Weighted clusters for a Kitaev-type model in a field on the simplex-decorated hyperoctagon lattice, K = (−1, −1, −1, −1), h = 0.4

Spins 1/2 with Pauli matrices σ = (X, Y, Z) sit on the infinite hyperoctagon lattice with every site replaced by a fully connected group of sites, one for each of its bonds. Its 3D cell has 24 sites (A1 to A16, B1 to B8), and A13(−1,0,0) is A13 shifted by (−1,0,0) cells. Each cell's 36 bonds form four symmetry classes:
class 1, K₁ = −1: x-bonds A1–B1, A3–B5, A5–B3, A7–B2, A8–B6, A9–B4, A15–B7, A16–B8; y-bonds A2–B1, A4–B3, A6–B2, A10–B4, A11–B6, A12–B7, A13–B5, A14–B8 (making three-site paths)
class 2, K₂ = −1: z-bonds A1–A2, A3–A13, A4–A5, A6–A7, A8–A11, A9–A10, A12–A15, A14–A16 (making dimers)
class 3, K₃ = −1: x-bonds A2–A4, A6–A14, A10–A12, A11–A13(−1,0,0); y-bonds A1–A3, A5–A8, A7–A9, A15–A16(−1,0,0) (making dimers)
class 4, K₄ = −1: z-bonds B1–B2, B3–B4(0,−1,0), B5–B8(0,0,1), B6–B7(0,−1,1) (making dimers)
H = Σ K σᵞᵢσᵞⱼ − h Σ (Xᵢ + Yᵢ + Zᵢ) counts each bond once, with h = 0.4. Here γ is the bond's own axis. Bound the ground-state energy per site, e.

Bounds are rounded outwards (lower ones down, upper ones up), and the levels in the term-by-term sum down. Gaps and percentages come from the printed numbers.

Let k₁, k₂, k₃, k₄ be the means of ⟨σᵞσᵞ⟩ over each class and m(A), m(B) those of ⟨X + Y + Z⟩ over each letter's sites. Then e = −(2/3)k₁ − (1/3)k₂ − (1/3)k₃ − (1/6)k₄ − (4/15)m(A) − (2/15)m(B). A symmetry that permutes the bonds' axes permutes X, Y and Z with them, by a rotation that includes time reversal if the permutation is odd. One bond is diagonal in Bell states, with levels 1, 1, −1, −1. X + Y + Z is ±√3. Term by term, e ≥ −(3/2) × 1 − 0.6929 = −2.1929.

Any state bounds e from above. These repeat a unit along the given cell vectors, perhaps with commuting or disjoint gates on top, so that interval arithmetic can evaluate them on the infinite lattice.
optimized unit | repeated by | e ≤
24 unentangled spins | (1,0,0) (0,1,0) (0,0,1) | −1.1928
24 spins with 36 commuting gates exp(−iθSᶻSᶻ), one a bond, in local axes | (1,0,0) (0,1,0) (0,0,1) | −1.2988
one 15-site and one 9-site cluster | (1,0,0) (0,1,0) (0,0,1) | −1.2914
one 15-site and one 9-site cluster joined by three 4-site and three 3-site gates | (1,0,0) (0,1,0) (0,0,1) | −1.3078

For Anderson's cluster bound, spread one cell's total couplings, −16 for k₁, −8 for k₂, −8 for k₃, −4 for k₄, −6.4 for m(A) and −3.2 for m(B), over the matching terms in a cluster, to make an operator W. Averaged over its symmetry copies, ⟨W⟩ = 24e in the ground state, so e ≥ λ/24 for its lowest eigenvalue λ. The weights can be tuned, and other terms added with weights that cancel over equivalent places, since neither changes that average. These are four of 20 clusters tried with tuned weights, each the best trade-off of bound and simplicity in its size range, except II, picked as a weaker contrast:
I, B1 with its three neighbours and two further sites: B1, B2, A1, A2, A3, A4
II, a class-1 bond with its three neighbours and two further sites: A1, B1, A2, B2, A3, B5, A7
III, A1 with its three neighbours and five further sites: A1, A2, B1, A3, A13, B5, A4, B2, B8(0,0,1)
IV, a class-3 bond with its four neighbours and four further sites: A2, A4, A1, A5, B1, B3, A3, A8, B2, B4(0,−1,0)

The table has certified lower bounds on e, with the number of free weights in brackets. The gap is from a row's best bound to the best trial state's energy, relative to that energy's magnitude, 1.3078.
cluster | sites | bonds by class | equal weights | tuned weights | added one- and two-site terms | added three-site terms | gap | seconds
I | 6 | 2+1+2+1 | −1.3717 | −1.3669 (2) | −1.3153 (11) | none free | 0.57% | 0.3
II | 7 | 4+1+1+1 | −1.4418 | −1.3864 (8) | −1.3149 (95) | not run | 0.54% | 4
III | 9 | 4+2+2+2 | −1.3652 | −1.3501 (13) | not run | not run | 3.2% | 1
IV | 10 | 4+2+3+2 | −1.3573 | −1.3443 (5) | not run | not run | 2.8% | 2
On II, tuned weights close 41% of the gap from −1.4418 and added one- and two-site terms 53%.

Number the sites of IV from 1 to 10. Each row's terms share its weight evenly.
for | terms | equal weight | mean in a ground state of that W | tuned weight
k₁ | 1–5, 2–6 | −8 | 0.520 | −9.1
k₁ | 3–5, 4–6 | −8 | 0.453 | −6.9
k₂ | 1–3, 2–4 | −8 | 0.472 | −8
k₃ | 1–2 | −8/3 | 0.363 | −5.2
k₃ | 3–7, 4–8 | −16/3 | 0.568 | −2.8
k₄ | 5–9, 6–10 | −4 | 0.507 | −4
m(A) | 1, 2 | −32/15 | 1.522 | −4.2
m(A) | 3, 4 | −32/15 | 1.540 | −1.6
m(A) | 7, 8 | −32/15 | 1.601 | −0.6
m(B) | 5, 6 | −1.6 | 1.530 | −2.2
m(B) | 9, 10 | −1.6 | 1.622 | −1
Equal weights let k₃ be 0.363 on 1–2 but 0.568 on the equivalent 3–7. Tuning gives these two terms the weights −5.2 and −1.4, and both means become 0.493 in a mixture of the tuned W's lowest states. With these rounded weights, interval Cholesky factorization proves W ≥ −32.2636, so e ≥ −1.3444. The table's −1.3443 comes from a separate certificate, with the weights tuned to seven decimals.

The best lower bound is the table's entry for II with added one- and two-site terms, whose certificate isn't printed. So −1.3149 ≤ e ≤ −1.3078, which is 0.1150 to 0.1221 below the unentangled state's −1.1928.
uncertified mean | optimum of cluster II | best trial state | difference × coefficient in e
k₁ | 0.4446 | 0.4381 | 0.0043
k₂ | 0.4524 | 0.4389 | 0.0045
k₃ | 0.4873 | 0.4666 | 0.0069
k₄ | 0.4816 | 0.4652 | 0.0027
m(A) | 1.5595 | 1.5898 | −0.0081
m(B) | 1.5680 | 1.5934 | −0.0034
The last column adds up to 0.0069, which differs from cluster II's gap of 0.0071 owing to rounding.

Retuning cluster I, without added terms, at other values of h gives these bounds, beside some of its uncertified means:
h | e ≥ | m(A) | m(B)
0 | −0.8334 | 0.00 | 0.00
0.2 | −1.0668 | 1.41 | 1.41
0.6 | −1.6855 | 1.62 | 1.62
0.8 | −2.0125 | 1.65 | 1.65
1.2 | −2.6792 | 1.68 | 1.68
Used as a trial state at another h, the original ground state has energy e + (−(2/3)m(A) − (1/3)m(B))(h − 0.4), which can't be below that row's bound. Since e ≤ −1.3078, h = 1.2 gives (2/3)m(A) + (1/3)m(B) ≤ (−2.6792 + 1.3078)/(−0.8) ≤ 1.715 and h = 0.2 gives (2/3)m(A) + (1/3)m(B) ≥ (−1.0668 + 1.3078)/0.2 ≥ 1.205.